Slowest relaxation of a stirred mixture of 3 species

N particles react by
2A ⇌ 2B, k = 1 forward, 1 back
2A ⇌ B + C, k = 3 forward, 3 back
2A ⇌ 2C, k = 1 forward, 1 back
A + B ⇌ B + C, k = 1 forward, 1 back
at rates k·nn′/N, or k·n(n − 1)/N for like reactants. Bound the master equation's least nonzero decay rate Δ, over all compositions, as N → ∞.

All bounds are rounded outwards (lower ones down, upper ones up). The percentage width comes from the printed bounds.

Write dp/dt = −Hp/N. Detailed balance holds at A:B:C = 1:1:1, so H is similar to a sum of positive terms hᵢⱼ, one for each pair of particles. Two particles: H = [[10,0,−2,−3,−2], [0,1,0,−1,0], [−2,0,2,0,0], [−6,−1,0,4,0], [−2,0,0,0,2]] on AA,AB,BB,BC,CC; and H = 0 on any other pair. So a pair term has norm at most 12.805.

Upper bounds. The fractions obey a′ = −10a² − ab + 2b² + 7bc + 2c², b′ = 5a² − 2b² − 3bc, c′ = 5a² + ab − 4bc − 2c². Near an equilibrium, linear observables are eigenfunctions up to an error of order 1/√N, so each nonzero eigenvalue x of the linearized dynamics is at least Δ. Its matrix is minus the Jacobian. For example, by composition A:B:C,
1:1:1 has [[21,−10,−11], [−10,7,3], [−11,3,8]]/3, x(3x² − 36x + 47) = 0, so Δ ≤ (18 − √183)/3 ≤ 1.49076.

Lower bounds. H² sums products of pair terms that coincide (≥ 0), share one particle (T) or are disjoint (R ≥ 0). If T + tR ≥ κH for n particles and some fixed t, averaging over the n-subsets of N particles gives T + tR(n − 3)/(N − 3) ≥ κH(N − 2)/(n − 2). For large N the left side is at most H², so Δ ≥ κ/(n − 2). For n = 3, κ is the least generalized eigenvalue away from the zero mode. On the class of connected states on which H acts:
AAA,AAB,AAC,ABB,ABC,ACC,BBB,BBC,BCC,CCC: H = [[30,0,0,−2,−3,−2,0,0,0,0], [0,12,0,0,−1,0,−6,−6,−2,0], [0,0,10,0,0,0,0,−2,−6,−6], [−6,0,0,4,0,0,0,−2,0,0], [−18,−2,0,0,5,0,0,0,−2,0], [−6,0,0,0,0,2,0,0,0,0], [0,−2,0,0,0,0,6,0,0,0], [0,−6,−2,−2,0,0,0,10,0,0], [0,−2,−6,0,−1,0,0,0,10,0], [0,0,−2,0,0,0,0,0,0,6]], T = [[600,0,0,−44,−63,−40,0,4,6,0], [0,68,24,6,−10,0,−36,−48,−18,0], [0,24,26,4,3,0,0,−16,−36,−24], [−132,6,4,20,12,8,0,−18,0,0], [−378,−20,6,24,46,24,12,12,−16,0], [−120,0,0,8,12,8,0,0,0,0], [0,−12,0,0,2,0,24,0,0,0], [12,−48,−16,−18,6,0,0,66,0,0], [18,−18,−36,0,−8,0,0,0,64,0], [0,0,−8,0,0,0,0,0,0,24]], (κ − 4)(66κ⁸ − 2656κ⁷ + 35823κ⁶ − 204532κ⁵ + 424862κ⁴ + 234756κ³ − 1552581κ² + 906036κ + 29504) = 0, κ = −1.676
That proves nothing.

Lower bounds on Δ as n grows. Knabe's version uses only the n-particle gap ε and the pair term's norm, and the other columns are κ/(n − 2):
n | largest matrix | gap ε of H ≥ | Knabe (ε − 12.805)/(n − 2) | t = 0 | t = 1 | t = 100 | seconds
3 | 10 | 1.439 | none | fails (≈ −1.7) | fails (≈ −1.7) | fails (≈ −1.7) | 0.01
4 | 15 | 3.435 | none | fails (≈ −0.56) | 0.440 | 1.393 | 0.02
5 | 21 | 5.782 | none | 0.265 | 1.19 | 1.4812 | 0.02
7 | 36 | 8.819 | none | 0.817 | 1.34 | 1.4861 | 0.03
10 | 66 | 13.29 | 0.0606 | 1.00 | 1.405 | 1.4881 | 0.04
15 | 136 | 20.75 | 0.611 | 1.10 | 1.440 | 1.4892 | 0.1
25 | 351 | 35.66 | 0.993 | 1.16 | 1.463 | 1.48991 | 0.7

So 1.48991 ≤ Δ ≤ 1.49076, a width of 0.057% of the upper bound. A worst state (uncertified) at n = 25, t = 100 has mean composition 32:34:34%, against 33:33:33% (100% in all before rounding) for the best equilibrium above.